13 repelling beads joined by 16 springs

Classical beads a to m move in three dimensions. Each of the springs ab, al, bc, bm, cd, de, ef, em, fg, gh, hi, hm, ij, jk, kl, km has the energy r²/2, and each of the 78 pairs of beads adds 1/r, r being their distance. Springs can cross. Enclose the lowest energy E₀.

Bounds are rounded outwards (lower ones down, upper ones up), the best c down, and energies in other dimensions up. Gaps come from the printed bounds.

For any w > 0, 1/r ≥ m(w) − wr²/2 with m = (3/2)w^(1/3), and equality at w = 1/r³. Giving each pair a weight w leaves Σ m(w) plus a quadratic form in the positions, with the matrix Ω = L − L(w), where L is the springs' graph Laplacian and L(w) that of the weights. So Ω ⪰ 0 proves E₀ ≥ Σ m(w).

Equal weights. The degrees are 2, 3, 2, 2, 3, 2, 2, 3, 2, 2, 3, 2, 4, and det(λ − L) = λ(λ − 1)(λ − 3)(λ² − 6λ + 7)(λ² − 8λ + 13)(λ³ − 7λ² + 13λ − 5)². Its lowest nonzero root, 0.5188, must cover the eigenvalue 13w of L(w), so w = 0.0399 (rounded down) and E₀ ≥ 39.98.

Paths. There are 16, 26, 24, 12 pairs at graph distances D = 1, 2, 3, 4. Try w = c/D³. By Cauchy–Schwarz a pair's r² is at most D times the sum of r² along a shortest path, so it loads each spring there by c/D², shared equally among such paths. The loads, divided by c, are
bm em hm km: 1 + 5/4 + 8/9 + 5/16 = 3.4514
ab bc de ef gh hi jk kl: 1 + 3/4 + 4/9 + 3/16 = 2.3819
al cd fg ij: 1 + 2/4 + 2/9 + 1/16 = 1.7847
Loads up to 1 keep Ω ⪰ 0, so c ≈ 0.2897. The unrounded c gives m ≈ 0.9926, 0.4963, 0.3309, 0.2481 and E₀ ≥ 39.70. Testing Ω directly allows c = 0.4617, for 46.37.

Free weights. E is convex in the Gram matrix of the beads, so its minimum in 12 dimensions is easy to find, and its unrounded distances give the best w, here rounded down.
pairs | D | r | w | m
ab bc de ef gh hi jk kl | 1 | 1.364 | 0.394 | 1.0997
al cd fg ij | 1 | 1.213 | 0.56 | 1.2364
bm em hm km | 1 | 1.639 | 0.226 | 0.9137
ac df gi jl | 2 | 2.545 | 0.0606 | 0.5892
ak bd bl ce eg fh hj ik | 2 | 2.162 | 0.099 | 0.6939
am cm dm fm gm im jm lm | 2 | 2.481 | 0.0654 | 0.6043
be bk eh hk | 2 | 2.318 | 0.0802 | 0.6469
bh ek | 2 | 3.279 | 0.0283 | 0.4571
ad aj cf cl dg fi gj il | 3 | 3.509 | 0.0231 | 0.4272
ae bf bj ck dh ei gk hl | 3 | 3.608 | 0.0212 | 0.4151
ah bg bi ch dk ej el fk | 3 | 3.979 | 0.0158 | 0.3764
af cj di gl | 4 | 4.812 | 0.00897 | 0.3117
ag ci dj fl | 4 | 4.963 | 0.00818 | 0.3022
ai cg dl fj | 4 | 4.261 | 0.0129 | 0.3518
Ω has the diagonal 0.708, 1.525, 0.708, 0.708, 1.525, 0.708, 0.708, 1.525, 0.708, 0.708, 1.525, 0.708, 2.573, and exact elimination finds only the positive pivots 0.708, 1.01, 0.397, 0.336, 0.787, 0.369, 0.317, 0.686, 0.297, 0.209, 0.03, 0.004. So E₀ ≥ 47.254. Weights of 14 digits (0.01 s) give 47.277775, and with the best of 150 descents in 3D,
47.277775 ≤ E₀ ≤ 47.277776.

Relative to the upper bound, the gap is 15% with equal weights, 16% with paths, 1.9% with the best c and under 0.0001% with free weights. The relaxed optimum spans 2 dimensions (numerically), with Σx² = 30.0, 30.0 along its principal axes. In a ground state the form ½ Σ Ω_ij x_i·x_j of the 14-digit weights can't exceed their gap, 1×10⁻⁶. Past its lowest 3, the eigenvalues of that Ω exceed 0.16, so the squared distances from a plane sum to at most 2×10⁻⁵. In 1D the best found is 70.883.